Bottom of the lowest band, from local energies, in a one-dimensional lattice with a centre of inversion

A particle in the infinite continuum has H = −∇² + V, where

V = 0.8 C₁ + 0.4 C₂ + 0.1 C₃
C₁ = cos x
C₂ = cos 2x
C₃ = cos 4x

Here x is the position times the lattice's wave number b, and energies are in units of ħ²b²/2m. Bound the least energy E₀, which is measured from V's mean.

Bounds are rounded outwards (lower ones down, upper ones up). Percentages come from the printed numbers.

Term by term V ≥ −(0.8×1 + 0.4×1 + 0.1×1) = −1.3, and subdividing the cell proves V ≥ v = −0.679. To improve on E₀ ≥ −0.679, write H = (∇ + ∇S)†·(∇ + ∇S) + ε, with S real and periodic. Here ε = V + ∇²S − |∇S|² is the local energy of exp(−S). The first term is nonnegative and annihilates exp(−S), so min ε ≤ E₀ ≤ max ε (Barta).

Build S from C₁, C₂ and C₃. Each symmetrized wave C below has −∇²C = tC, so its coefficient in ∇Cᵢ·∇Cⱼ is that in CᵢCⱼ times (tᵢ + tⱼ − t)/2.

wave | t | size at most
C₁ | 1 | 1
C₂ | 4 | 1
C₃ | 16 | 1
C₄ = cos 3x | 9 | 1
C₅ = cos 5x | 25 | 1
C₆ = cos 6x | 36 | 1
C₇ = cos 8x | 64 | 1

C₁² = 1/2 + (1/2) C₂, so |∇C₁|² = 1/2 − (1/2) C₂
C₁C₂ = (1/2) C₁ + (1/2) C₄, so ∇C₁·∇C₂ = C₁ − C₄
C₁C₃ = (1/2) C₄ + (1/2) C₅, so ∇C₁·∇C₃ = 2 C₄ − 2 C₅
C₂² = 1/2 + (1/2) C₃, so |∇C₂|² = 2 − 2 C₃
C₂C₃ = (1/2) C₂ + (1/2) C₆, so ∇C₂·∇C₃ = 4 C₂ − 4 C₆
C₃² = 1/2 + (1/2) C₇, so |∇C₃|² = 8 − 8 C₇

For S = s₁C₁ + s₂C₂ + s₃C₃, ε has mean −0.5 s₁² − 2 s₂² − 8 s₃², and its terms include C₁ times 0.8 − s₁ − 2 s₁s₂, C₂ times 0.4 − 4 s₂ + 0.5 s₁² − 8 s₂s₃ and C₃ times 0.1 − 16 s₃ + 2 s₂².

The coefficients 0.8, 0.1 and 0.00625 would make ∇²S cancel V. Tuned for a term-by-term estimate, S = 0.61 C₁ + 0.14 C₂ + 0.009 C₃ gives
ε = −0.225898 + 0.0192 C₁ + 0.01597 C₂ − 0.0048 C₃ + 0.14884 C₄ + 0.02196 C₅ + 0.01008 C₆ + 0.000648 C₇.
The waves add up to at most 0.2215 in size, so E₀ ≥ −0.448.

Tuned for the true minimum, S = 0.51 C₁ + 0.096 C₂ + 0.005 C₃ gives
ε = −0.148682 + 0.19208 C₁ + 0.14221 C₂ + 0.038432 C₃ + 0.08772 C₄ + 0.0102 C₅ + 0.00384 C₆ + 0.0002 C₇.
At x = π/2, ε ≈ −0.256, and subdivision proves −0.259 ≤ ε ≤ 0.33 everywhere.

Since min ε is concave in S, it can be maximized numerically, and then proved by subdivision. The listed waves join S in order of their terms' sizes in the last ε above. The shortfall is measured from the upper end of −0.22922206 ≤ E₀ ≤ −0.22922205, which Ritz's method and a Schur complement give in 56 fully symmetric functions (the ground state is positive, so it has that symmetry).

waves in S | rounded coefficients of C₁, C₂, C₃ | E₀ ≥ | relative shortfall | time
C₁, C₂ and C₃ | 0.51, 0.097, 0.005 | −0.259 | 13% | 13 ms
+ C₄, C₅ | 0.60, 0.13, 0.008 | −0.2360 | 3.0% | 8 ms
+ C₆, C₇ | 0.61, 0.13, 0.010 | −0.2309 | 0.73% | 36 ms
+ 7 more from the previous row's ε | 0.62, 0.14, 0.010 | −0.22922280 | 0.00033% | 34 ms

The dual of the first row minimizes the energy over densities subject only to the uncertainty relation ⟨−∇²⟩ ≥ (1/4) ⟨C₁⟩²/⟨1/2 − (1/2) C₂⟩ and those for other mixtures of C₁, C₂ and C₃. These means are uncertified:

mean of | relaxed density | ground state
C₁ | −0.47 | −0.47
C₂ | −0.039 | 0.024
C₃ | 0.084 | −0.009
−∇² | 0.12 | 0.14

Second-order perturbation theory gives −0.8²×(1/2)/1 − 0.4²×(1/2)/4 − 0.1²×(1/2)/16 ≈ −0.3403, which is provably too low, by about 48% of |E₀|.